Relaxation rate of a birth–death process with cooperative self-activation

A count n = 0, 1, 2, … rises by one at rate b(n) = 2 + 2n²/(n² + 4) (inflow + cooperative self-activation) and falls by one at rate d(n) = 0.25n + 4 min(n, 3) (decay + service). Bound the generator's gap Δ, with no cut-off on n.

Bounds are rounded outwards (lower ones down, upper ones up), and the constant B in Hardy's inequality is rounded up. Percentages come from the printed bounds.

For any observable f, the differences f(n+1) − f(n) decay under a tridiagonal matrix whose row n is −d(n), a(n) = b(n) + d(n+1), −b(n+1). Constants drop out, so its lowest level is Δ. A positive trial vector with successive ratios v(n) gives Chen's Barta-type bound Δ ≥ inf κ(n), κ = a(n) − d(n)/v(n−1) − b(n+1)v(n).
With v = 1, κ = (n⁴ + 2n³ + 9n² − 56n − 12)/[4(n² + 2n + 5)(n² + 4)] for n ≥ 3, and runs 3.85, 3.65, 201/52, 9/260, 73/580, 0.174, …. Its least value is at n = 3, so Δ ≥ 9/260.
With v = 3/2, κ = (n⁵ + 29n⁴ + 63n³ + 299n² + 44n + 636)/[12(n² + 2n + 5)(n² + 4)] for n ≥ 3, and runs 2.65, 107/30, 781/156, 323/130, 2.60, 2.69, …. Its least value is at n = 3, so Δ ≥ 323/130.

From π(n+1)/π(n) = b(n)/d(n+1), the equilibrium π runs 0.608, 0.286, 0.081, 0.019, 0.0049, …, with median 0. Hardy's inequality gives Δ ≥ 1/(4B), where B is the largest product of a tail's probability and the resistance Σ1/(πb) between it and the median. From the unrounded π, the largest is 0.392 × 0.823 for n ≥ 1. So Δ ≥ 1/(4 × 0.323) ≥ 0.773.

To force κ ≥ x, take p(n) = b(n+1)v(n) from the pivots p(n) = a(n) − x − b(n)d(n)/p(n−1):
n | b | d | a | p at x = 3.23, rounded down | at 3.25, up
0 | 2 | 0 | 6.25 | 3.02 | 3
1 | 2.4 | 4.25 | 10.9 | 4.29 | 4.25
2 | 3 | 8.5 | 15.75 | 6.57 | 6.5
3 | 44/13 | 12.75 | 213/13 | 6.58 | 6.5
4 | 3.6 | 13 | 16.85 | 6.5 | 6.4
5 | 108/29 | 13.25 | 999/58 | 6.4 | 6.27
6 | 3.8 | 13.5 | 17.55 | 6.3 | 6.12
7 | 204/53 | 13.75 | 946/53 | 6.21 | 5.96
8 | 66/17 | 14 | 1233/68 | 6.14 | 5.77
9 | 332/85 | 14.25 | 3129/170 | 6.11 | 5.51
10 | 51/13 | 14.5 | 971/52 | 6.13 | 5.1
11 | 3.936 | 14.75 | 18.936 | 6.23 | 4.31
12 | 146/37 | 15 | 2841/148 | – | 2.22
13 | 684/173 | 15.25 | 6731/346 | – | −10.9
As p(11) ≥ (3/2)b(12), continue with v = 3/2. Then κ(12 + j) − 3.23 ≥ (25j⁵ + 1256j⁴ + 23925j³ + 206870j² + 712100j + 271224)/[300(j² + 24j + 148)(j² + 26j + 173)] ≥ 0, so Δ ≥ 3.23. The pivot −10.9 shows that a finite block has a level at or below 3.25, so Δ ≤ 3.25.

The same two tests, with x optimized:
pivots kept | tail v | Δ ≥ | Δ ≤ | width over the best upper bound | seconds
3 | 15/8 | 2.83 | 4.07 | 38% | 0.1
6 | 13/7 | 3.13 | 3.51 | 12% | 0.1
9 | 13/8 | 3.225 | 3.322 | 3.0% | 0.1
13 | 3/2 | 3.2375 | 3.251 | 0.42% | 0.1
16 | 10/7 | 3.23866 | 3.2406 | 0.060% | 0.1
19 | 11/8 | 3.23876 | 3.23897 | 0.0065% | 0.2
22 | 4/3 | 3.23877 | 3.23879 | <0.001% | 0.1

So 3.23877 ≤ Δ ≤ 3.23879, a width of under 0.001% of the upper bound. Hardy reaches 24% of that bound, and v = 3/2 reaches 77%. The test function n has ⟨b⟩/Var n ≈ 2.23/0.628, about 1.10 times that bound (uncertified).